Anticommuting sets for the Majorana–Hubbard model on an open chain of six sites

The γᵢ are Hermitian, with γᵢγⱼ + γⱼγᵢ = 2δᵢⱼ, and act on 8 states, of both fermion parities. A string is a Hermitian product such as iγ₁γ₂, and squares to 1. Enclose the lowest eigenvalue E₀ of
  (a) H = 2iγ₁γ₂ + 2iγ₂γ₃ + 2iγ₃γ₄ + 2iγ₄γ₅ + 2iγ₅γ₆ + 3γ₃γ₄γ₅γ₆
  (b) H = −iγ₁γ₂ − iγ₂γ₃ − iγ₃γ₄ − iγ₄γ₅ − iγ₅γ₆ + γ₁γ₂γ₃γ₄ − γ₂γ₃γ₄γ₅ + γ₃γ₄γ₅γ₆

Bounds are rounded outwards (lower ones down, upper ones up). Percentages come from the rounded numbers as printed.

(a) Giving each term its own lowest eigenvalue, E₀ ≥ −13. These terms anticommute:
  iγ₁γ₂ with iγ₂γ₃
  iγ₂γ₃ with iγ₃γ₄, γ₃γ₄γ₅γ₆
  iγ₃γ₄ with iγ₄γ₅
  iγ₄γ₅ with iγ₅γ₆
A sum Σ aP of mutually anticommuting strings squares to Σ a², so it is at least −√(Σ a²). Splitting the terms into such groups,
  2iγ₂γ₃ + 3γ₃γ₄γ₅γ₆ ≥ −√(4 + 9) = −√13
  2iγ₄γ₅ + 2iγ₅γ₆ ≥ −√(4 + 4) = −2√2
  2iγ₁γ₂ + 2iγ₃γ₄ ≥ −4 (term by term)
and E₀ ≥ −4 − 2√2 − √13 ≥ −10.4340.

Putting a = ⟨P⟩ gives Σ⟨P⟩² ≤ 1 on any such set. These inequalities can be added with weights, even where the sets overlap. The weighted sets
  2 × {iγ₁γ₂, iγ₂γ₃}
  2 × {iγ₃γ₄, iγ₄γ₅}
  2 × {iγ₄γ₅, iγ₅γ₆}
  3 × {iγ₂γ₃, γ₃γ₄γ₅γ₆}
add up to 2⟨iγ₁γ₂⟩² + 5⟨iγ₂γ₃⟩² + 2⟨iγ₃γ₄⟩² + 4⟨iγ₄γ₅⟩² + 2⟨iγ₅γ₆⟩² + 3⟨γ₃γ₄γ₅γ₆⟩² ≤ 9. By Cauchy–Schwarz, with each squared coupling divided by its coefficient in that sum,
  ⟨H⟩² ≤ 9·(4/2 + 4/5 + 4/2 + 4/4 + 4/2 + 9/3) = 486/5,
so E₀ ≥ −9√30/5 ≥ −9.8591.

For an upper bound, start from the state with iγ₁γ₂ = iγ₃γ₄ = iγ₅γ₆ = −1. With c = cos θ and s = sin θ, U = exp(iθG/2) has U†PU = cP + i·sPG if P anticommutes with G. Apply U in turn for
  G = iγ₄γ₆, c₁ = 15/17, s₁ = 8/17
  G = iγ₁γ₃, c₂ = 24/25, s₂ = −7/25
Only products of the fixed strings have nonzero means in the starting state, so ⟨iγ₁γ₂⟩ = ⟨γ₃γ₄γ₅γ₆⟩ = −c₂ = −24/25, ⟨iγ₂γ₃⟩ = s₂ = −7/25, ⟨iγ₃γ₄⟩ = −c₁c₂ = −72/85, ⟨iγ₄γ₅⟩ = −s₁ = −8/17, ⟨iγ₅γ₆⟩ = −c₁ = −15/17. This gives ⟨H⟩ = 2·(−24/25) + 2·(−7/25) + 2·(−72/85) + 2·(−8/17) + 2·(−15/17) + 3·(−24/25) = −9.76.

Hence −9.8591 ≤ E₀ ≤ −9.76, a gap of 1.0% of the trial energy's depth below the spectrum's mean (at 0). Numerically (uncertified) E₀ ≈ −9.7650, so the lower bound has 95% of the slack. In the numerical ground state the sets have Σ⟨P⟩² ≈ 1.00, 0.94, 1.00, 1.00. Equality in the bound would need, among other things, ⟨iγ₂γ₃⟩ ≈ −0.37, ⟨iγ₃γ₄⟩ ≈ −0.91 and ⟨iγ₅γ₆⟩ ≈ −0.91, where that state has −0.29, −0.86 and −0.89.

(b) Term by term, E₀ ≥ −8. These terms anticommute:
  iγ₁γ₂ with iγ₂γ₃, γ₂γ₃γ₄γ₅
  iγ₂γ₃ with iγ₃γ₄, γ₃γ₄γ₅γ₆
  iγ₃γ₄ with iγ₄γ₅
  iγ₄γ₅ with iγ₅γ₆, γ₁γ₂γ₃γ₄
  iγ₅γ₆ with γ₂γ₃γ₄γ₅
  γ₁γ₂γ₃γ₄ with γ₂γ₃γ₄γ₅
  γ₂γ₃γ₄γ₅ with γ₃γ₄γ₅γ₆
Grouping the terms,
  −iγ₂γ₃ − iγ₃γ₄ ≥ −√(1 + 1) = −√2
  −iγ₄γ₅ − iγ₅γ₆ ≥ −√(1 + 1) = −√2
  −γ₂γ₃γ₄γ₅ + γ₃γ₄γ₅γ₆ ≥ −√(1 + 1) = −√2
  −iγ₁γ₂ + γ₁γ₂γ₃γ₄ ≥ −2 (term by term)
and E₀ ≥ −2 − 3√2 ≥ −6.2427.

The weighted sets
  3 × {iγ₁γ₂, iγ₂γ₃}
  2 × {iγ₂γ₃, iγ₃γ₄}
  1 × {iγ₃γ₄, iγ₄γ₅}
  3 × {iγ₄γ₅, γ₁γ₂γ₃γ₄}
  1 × {iγ₄γ₅, iγ₅γ₆}
  2 × {iγ₅γ₆, γ₂γ₃γ₄γ₅}
  3 × {γ₂γ₃γ₄γ₅, γ₃γ₄γ₅γ₆}
add up to 3⟨iγ₁γ₂⟩² + 5⟨iγ₂γ₃⟩² + 3⟨iγ₃γ₄⟩² + 5⟨iγ₄γ₅⟩² + 3⟨iγ₅γ₆⟩² + 3⟨γ₁γ₂γ₃γ₄⟩² + 5⟨γ₂γ₃γ₄γ₅⟩² + 3⟨γ₃γ₄γ₅γ₆⟩² ≤ 15. By Cauchy–Schwarz,
  ⟨H⟩² ≤ 15·(1/3 + 1/5 + 1/3 + 1/5 + 1/3 + 1/3 + 1/5 + 1/3) = 34,
so E₀ ≥ −√34 ≥ −5.8310.

For an upper bound, start from the state with iγ₁γ₂ = iγ₃γ₄ = iγ₅γ₆ = 1. Apply U in turn for
  G = iγ₄γ₆, c₁ = 24/25, s₁ = 7/25
  G = iγ₁γ₅, c₂ = 40/41, s₂ = 9/41
  G = iγ₁γ₃, c₃ = 40/41, s₃ = −9/41
Then ⟨iγ₁γ₂⟩ = c₂c₃ = 1600/1681, ⟨iγ₂γ₃⟩ = −c₂s₃ = 360/1681, ⟨iγ₃γ₄⟩ = c₁c₃ + s₁s₂s₃ = 38793/42025, ⟨iγ₄γ₅⟩ = s₁c₂ = 56/205, ⟨iγ₅γ₆⟩ = c₁c₂ = 192/205, ⟨γ₁γ₂γ₃γ₄⟩ = −c₁c₂ = −192/205, ⟨γ₂γ₃γ₄γ₅⟩ = c₁s₂c₃ + s₁s₃ = 6057/42025, ⟨γ₃γ₄γ₅γ₆⟩ = −c₂c₃ = −1600/1681. This gives ⟨H⟩ = −1600/1681 − 360/1681 − 38793/42025 − 56/205 − 192/205 − 192/205 − 6057/42025 − 1600/1681 = −8962/1681 ≤ −5.3313.

Hence −5.8310 ≤ E₀ ≤ −5.3313, a gap of 9.4% of the trial energy's depth below the spectrum's mean (at 0). Numerically E₀ ≈ −5.3382, so the lower bound has 99% of the slack. In the ground state the sets have Σ⟨P⟩² ≈ 0.96, 0.93, 0.93, 0.96, 0.96, 0.93, 0.93. Equality in the bound would need, among other things, ⟨γ₂γ₃γ₄γ₅⟩ ≈ 0.51, ⟨iγ₂γ₃⟩ ≈ 0.51 and ⟨iγ₄γ₅⟩ ≈ 0.51, where that state has 0.14, 0.22 and 0.22.